Free energy of the Ising ferromagnet on the medial bow-tie lattice

The infinite medial bow-tie lattice has sites A to E in each cell (x,y). The bonds are A–B, A–C, A–D(0,−1), A–E(0,−1), B–C, B–C(−1,0), B–D, C–E, D–E, D–E(−1,0) and their translates, where a bare letter means cell 0. Each site has a spin + or −, and δᵢⱼ is 1 for equal spins and 0 otherwise. The Boltzmann weight has a factor (5/3)^δᵢⱼ for each bond. Up to a shift of the energy's zero, that is H = −ΣJσᵢσⱼ with βJ = 0.255. Z sums these weights on a box of N sites with free boundaries. Bound p = lim (ln Z)/N, which is −βf per site.

Bounds are rounded outwards (lower ones down, upper ones up). Gaps and percentages come from the printed numbers.

Give the states +, − independent probabilities (2/5, 3/5) on every site. By Gibbs–Bogoliubov, p is at least any state's entropy plus its mean log weight, here 0.6730 + (26/25) ln(5/3), so p ≥ 1.2042.

Order the sites by y, then x, then letter, and write the weight as a product of one factor W per site, which depends on that site and on a few earlier ones, its shield. Summing over the last site turns its W into a number R(shield), and so on backwards, so each site multiplies Z by between min R and max R. Moving a positive factor from some sites in one W to their translates in another leaves p unchanged, and can make R more even. Each site is numbered 0, and its shield 1, 2, … is the first k of its list.
A: E(0,−1), D(0,−1), C(−1,0), E(−1,0), D(1,−1), E(1,−1), D(2,−1), E(2,−1), D(−1,0), D(3,−1)
B: A, C(−1,0), E(−1,0), D(1,−1), E(1,−1), D(−1,0), D(2,−1), E(2,−1), D(3,−1), E(3,−1)
C: B, A, D(1,−1), E(1,−1), E(−1,0), D(2,−1), E(2,−1), D(−1,0), D(3,−1), E(3,−1)
D: B, E(−1,0), C, D(−1,0), D(1,−1), E(1,−1), D(2,−1), E(2,−1), D(−2,0), E(−2,0)
E: D, C, D(1,−1), E(1,−1), D(−1,0), E(−1,0), D(2,−1), E(2,−1), D(−2,0), E(−2,0)
Shield states are listed up to reversing all spins.

With nothing moved, only the sites that interact with site 0 matter.
A: W = (5/3)^(δ₀₁ + δ₀₂), so R(++) = 25/9 + 1 = 34/9, R(+−) = 2×5/3 = 10/3.
B: W = (5/3)^(δ₀₁ + δ₀₂), so R(++) = 25/9 + 1 = 34/9, R(+−) = 2×5/3 = 10/3.
C: W = (5/3)^(δ₀₁ + δ₀₂), so R(++) = 25/9 + 1 = 34/9, R(+−) = 2×5/3 = 10/3.
D: W = (5/3)^(δ₀₁ + δ₀₂), so R(++) = 25/9 + 1 = 34/9, R(+−) = 2×5/3 = 10/3.
E: W = (5/3)^(δ₀₁ + δ₀₂), so R(++) = 25/9 + 1 = 34/9, R(+−) = 2×5/3 = 10/3.
Hence 10/3 × 10/3 × 10/3 × 10/3 × 10/3 ≤ e^(5p) ≤ 34/9 × 34/9 × 34/9 × 34/9 × 34/9, and 1.203 ≤ p ≤ 1.330.

At k = 2, move factors from 1,2 of A to 0,1 of E and 1,2 of C to 0,1 of B.
A: W = (5/3)^(δ₀₁ + δ₀₂) · (7/8)^δ₁₂, so R(++) = 175/72 + 7/8 = 119/36, R(+−) = 2×5/3 = 10/3.
B: W = (5/3)^(δ₀₁ + δ₀₂) · (8/7)^δ₀₁, so R(++) = 200/63 + 1 = 263/63, R(+−) = 40/21 + 5/3 = 25/7.
C: W = (5/3)^(δ₀₁ + δ₀₂) · (7/8)^δ₁₂, so R(++) = 175/72 + 7/8 = 119/36, R(+−) = 2×5/3 = 10/3.
D: W = (5/3)^(δ₀₁ + δ₀₂), so R(++) = 25/9 + 1 = 34/9, R(+−) = 2×5/3 = 10/3.
E: W = (5/3)^(δ₀₁ + δ₀₂) · (8/7)^δ₀₁, so R(++) = 200/63 + 1 = 263/63, R(+−) = 40/21 + 5/3 = 25/7.
Hence 119/36 × 25/7 × 119/36 × 10/3 × 25/7 ≤ e^(5p) ≤ 10/3 × 263/63 × 10/3 × 34/9 × 263/63, and 1.228 ≤ p ≤ 1.320.

At k = 3, move factors from 2,3 of A to 3,0 of C; 1,2 of A to 0,1 of E; 1,2 of B to 0,3 of A; 2,3 of B to 2,0 of E; 1,2 of C to 0,1 of B; 1,2 of D to 0,3 of B; 1,3 of D to 1,0 of C and 1,2 of E to 0,3 of D.
A: W = (5/3)^(δ₀₁ + δ₀₂) · (26/27)^δ₂₃ · (15/17)^δ₁₂ · (7/6)^δ₀₃, so R(+++) = 2.7536 + 0.8497 ≈ 3.603, R(++−) = 2.451 + 1.029 = 3.480, R(+−+) = 1.944 + 1.667 = 3.611, R(+−−) = 1.605 + 1.872 = 3.477.
B: W = (5/3)^(δ₀₁ + δ₀₂) · (6/7)^δ₁₂ · (33/34)^δ₂₃ · (17/15)^(δ₀₁ + δ₀₃), so R(+++) = 2.968 + 0.832 = 3.800, R(++−) = 2.6984 + 0.9714 ≈ 3.670, R(+−+) = 2.1407 + 1.6667 ≈ 3.807, R(+−−) = 2×1.8333 ≈ 3.667.
C: W = (5/3)^(δ₀₁ + δ₀₂) · (27/26)^δ₀₃ · (15/17)^δ₁₂ · (26/25)^δ₀₁, so R(+++) = 2.647 + 0.882 = 3.529, R(++−) = 2.549 + 0.916 = 3.465, R(+−+) = 1.800 + 1.667 = 3.467, R(+−−) = 1.733 + 1.731 = 3.464.
D: W = (5/3)^(δ₀₁ + δ₀₂) · (15/17)^δ₁₂ · (25/26)^δ₁₃ · (20/17)^δ₀₃, so R(+++) = 2.773 + 0.848 = 3.621, R(++−) = 2.451 + 1.038 = 3.489, R(+−+) = 1.885 + 1.603 = 3.488, R(+−−) = 1.66667 + 1.96078 ≈ 3.627.
E: W = (5/3)^(δ₀₁ + δ₀₂) · (17/15)^δ₀₁ · (34/33)^δ₀₂ · (17/20)^δ₁₂, so R(+++) = R(++−) = 2.757 + 0.850 = 3.607, R(+−+) = R(+−−) = 1.889 + 1.717 = 3.606.
Hence, rounding outwards, 3.477 × 3.666 × 3.464 × 3.487 × 3.606 ≤ e^(5p) ≤ 3.612 × 3.808 × 3.530 × 3.628 × 3.608, and 1.263 ≤ p ≤ 1.291.

Next, arbitrary moved factors are optimized for each side separately, the lower one by a local search. The upper bound is then the Markov entropy decomposition, which replaces the entropy per site by that of a site given its shield. Gaps are relative to Δ = p − 1.2040, the gain over uniformly random states, which is 0.0730 at the midpoint of the best bounds.
k | shield states | p ≥ | p ≤ | gap/Δ | time
2 | 10 | 1.242 | 1.317 | 103% | 0.2 s
3 | 20 | 1.265 | 1.289 | 33% | 0.3 s
4 | 40 | 1.271 | 1.283 | 16% | 0.3 s
5 | 80 | 1.2752 | 1.2788 | 4.9% | 0.4 s
6 | 160 | 1.2762 | 1.2778 | 2.2% | 0.6 s
7 | 320 | 1.27654 | 1.27739 | 1.2% | 0.8 s
8 | 640 | 1.27682 | 1.27712 | 0.41% | 3 s
9 | 1,280 | 1.27686 | 1.27707 | 0.29% | 17 s
10 | 2,560 | 1.27689 | 1.27705 | 0.22% | 10 s

The Bethe approximation, 1.2685, lies 11% of Δ below the best lower bound. At k = 7, the upper bound is 1.330 with nothing moved, no better with one-site factors, 1.27744 with pairs, no better with triples and 1.27739 with four-site factors, as with all factors.

The local distribution that attains the k = 10 upper bound has, uncertified, ⟨δᵢⱼ⟩ = 0.652, against 0.520 in the product state. With the weight (5/3)^(δᵢⱼ) changed to w^(δᵢⱼ), the bounds on p are these.
w | product state ≥ | k = 7 ≥ | k = 7 ≤
6/5 | 0.875 | 0.8840975 | 0.8840990
4/3 | 0.980 | 1.002800 | 1.002824
3/2 | 1.098 | 1.14336 | 1.14356
5/3 | 1.204 | 1.27654 | 1.27739
2 | 1.461 | 1.5244 | 1.5301
5/2 | 1.860 | 1.875 | 1.887
4 | 2.776 | 2.77714 | 2.77787